Spin-1 Ising chain, with J₁, J₂, W and D

An infinite chain has spins S = 0 or ±1. The energy is the sum over i of w = J₁Sᵢ₋₁Sᵢ + J₂Sᵢ₋₂Sᵢ + WSᵢ₋₂Sᵢ₋₁Sᵢ + DSᵢ². Bound the least energy per site, E₀, over all sequences, for (J₁, J₂, W, D) = (1, 1, −1, −2), (−2, 3, 2, −1) and (9, 3, 2, 5).

A sequence is a walk v → v′ on 9 states, the last two symbols, and w(x) is the cost of appending x. For any function u, u(v′) − u(v) telescopes, so E₀ ≥ min [w + u(v′) − u(v)] over all steps. Any cycle's mean cost is an upper bound, and the best u reaches the minimum mean cycle.

For (1, 1, −1, −2), no step is cheaper than appending + to −−, so E₀ ≥ −1 − 1 − 1 − 2 = −5. Let fₖ(v) = min [w + fₖ₋₁(v′)], with f₀ = 0, be the least cost of k steps from v.

v | w(+) | w(0) | w(−) | f₁ | f₂ | f₃ | f₄
++ | −1 | 0 | −3 | −3 | −6 | −11 | −14
+0 | −1 | 0 | −3 | −3 | −6 | −9 | −12
+− | −1 | 0 | −3 | −3 | −8 | −11 | −14
0+ | −1 | 0 | −3 | −3 | −6 | −11 | −14
00 | −2 | 0 | −2 | −2 | −5 | −8 | −13
0− | −3 | 0 | −1 | −3 | −6 | −9 | −14
−+ | −1 | 0 | −3 | −3 | −6 | −11 | −14
−0 | −3 | 0 | −1 | −3 | −6 | −9 | −14
−− | −5 | 0 | 1 | −5 | −8 | −11 | −16

Cutting the walk into free pieces of k steps gives E₀ ≥ min fₖ/k = −5, −4, −11/3, −4. Karp's algorithm finds the cycle (+−−), which gives E₀ ≤ −11/3, leaving gaps of 29%, 7.1%, 0, 7.1%. Gaps are relative to the full range of the energy per site, from the minimum to the maximum mean cycle, 14/3. Take u = min [fₖ + (11/3)k] over k = 0 to 4. Then no excess Δ = w + u(v′) − u(v) + 11/3 is negative:

v | u | Δ(+) | Δ(0) | Δ(−)
++ | 0 | 8/3 | 11/3 | 0
+0 | 0 | 8/3 | 11/3 | 2/3
+− | −2/3 | 10/3 | 13/3 | 0
0+ | 0 | 8/3 | 11/3 | 0
00 | 0 | 5/3 | 11/3 | 5/3
0− | 0 | 2/3 | 11/3 | 4/3
−+ | 0 | 8/3 | 11/3 | 0
−0 | 0 | 2/3 | 11/3 | 8/3
−− | −4/3 | 0 | 5 | 14/3

Δ vanishes along −− → −+ → +− → −−, which repeats (+−−), so E₀ = (3W + 3D − J₁ − J₂)/3 = −11/3. No other cycle ties. A cheapest fault, …(+−−) ++−− (+−−)…, pays 8/3 on −+ → ++. Now vary J₂ alone. As E₀ is concave, certificates at the crossings and limits (not shown) prove the whole table.

a ground state | E₀ | range
(+−) | J₂ − 3 | J₂ ≤ −1/4
(+−−) | (−10 − J₂)/3 | −1/4 ≤ J₂ ≤ 2
(++−−) | −2 − J₂ | J₂ ≥ 2

For (−2, 3, 2, −1), no step is cheaper than appending + to −+, so E₀ ≥ −2 − 3 − 2 − 1 = −8.

v | w(+) | w(0) | w(−) | f₁ | f₂ | f₃ | f₄
++ | 2 | 0 | −4 | −4 | −8 | −10 | −16
+0 | 2 | 0 | −4 | −4 | −7 | −11 | −15
+− | 2 | 0 | −4 | −4 | −6 | −12 | −16
0+ | −3 | 0 | 1 | −3 | −7 | −11 | −13
00 | −1 | 0 | −1 | −1 | −4 | −8 | −12
0− | 1 | 0 | −3 | −3 | −7 | −11 | −15
−+ | −8 | 0 | 6 | −8 | −12 | −16 | −18
−0 | −4 | 0 | 2 | −4 | −7 | −11 | −15
−− | 0 | 0 | −2 | −2 | −8 | −12 | −16

So E₀ ≥ min fₖ/k = −8, −6, −16/3, −9/2. Karp's algorithm finds the cycle (++−−), which gives E₀ ≤ −4, leaving gaps of 50%, 25%, 17%, 6.3%. Gaps are relative to the full range, 8. Take u = min [fₖ + 4k] over k = 0 to 4. Then no excess Δ = w + u(v′) − u(v) + 4 is negative:

v | u | Δ(+) | Δ(0) | Δ(−)
++ | 0 | 6 | 4 | 0
+0 | 0 | 6 | 4 | 0
+− | 0 | 2 | 4 | 0
0+ | 0 | 1 | 4 | 5
00 | 0 | 3 | 4 | 3
0− | 0 | 1 | 4 | 1
−+ | −4 | 0 | 8 | 14
−0 | 0 | 0 | 4 | 6
−− | 0 | 0 | 4 | 2

Δ vanishes along −− → −+ → ++ → +− → −−, which repeats (++−−), so E₀ = D − J₂ = −4. No other cycle ties. A cheapest fault, …(++−−) − (++−−)…, pays 2 on −− → −−. Now vary D alone.

a ground state | E₀ | range
(++−−) | D − 3 | D ≤ 3
(0) | 0 | D ≥ 3

For (9, 3, 2, 5), no step is cheaper than appending − to ++, so E₀ ≥ −9 − 3 − 2 + 5 = −9.

v | w(+) | w(0) | w(−) | f₁ | f₂ | f₃ | f₄
++ | 19 | 0 | −9 | −9 | −12 | −12 | −14
+0 | 8 | 0 | 2 | 0 | −2 | −2 | −4
+− | −3 | 0 | 13 | −3 | −3 | −5 | −6
0+ | 14 | 0 | −4 | −4 | −7 | −7 | −9
00 | 5 | 0 | 5 | 0 | 0 | −2 | −2
0− | −4 | 0 | 14 | −4 | −4 | −6 | −7
−+ | 9 | 0 | 1 | 0 | −2 | −3 | −4
−0 | 2 | 0 | 8 | 0 | −2 | −5 | −5
−− | −5 | 0 | 15 | −5 | −5 | −7 | −8

So E₀ ≥ min fₖ/k = −9, −6, −4, −7/2. Karp's algorithm finds the cycle (+−), which gives E₀ ≤ −1, leaving gaps of 40%, 25%, 15%, 13%. Gaps are relative to the full range, 20. Take u = min [fₖ + k] over k = 0 to 4. Then no excess Δ = w + u(v′) − u(v) + 1 is negative:

v | u | Δ(+) | Δ(0) | Δ(−)
++ | −10 | 20 | 11 | 0
+0 | 0 | 4 | 1 | 0
+− | −2 | 0 | 1 | 12
0+ | −5 | 10 | 6 | 0
00 | 0 | 1 | 1 | 3
0− | −3 | 0 | 2 | 14
−+ | 0 | 0 | 1 | 0
−0 | −2 | 0 | 3 | 8
−− | −4 | 0 | 3 | 16

Δ vanishes along +− → −+ → +−, which repeats (+−), so E₀ = J₂ + D − J₁ = −1. Other cycles, such as (++−), have no excess either. In all, 4 steps on 3 states lie on such cycles. The largest eigenvalue of their adjacency matrix is the root 1.3247 of x³ − x − 1, whose logarithm, 0.281, is the residual entropy per site. Now vary J₂ alone.

a ground state | E₀ | range
(+−) | J₂ − 4 | J₂ ≤ 3
(++−) | −J₂/3 | 3 ≤ J₂ ≤ 36/5
(++−0+0−) | (12 − 4J₂)/7 | 36/5 ≤ J₂ ≤ 23/3
(++−−) | 5 − J₂ | J₂ ≥ 23/3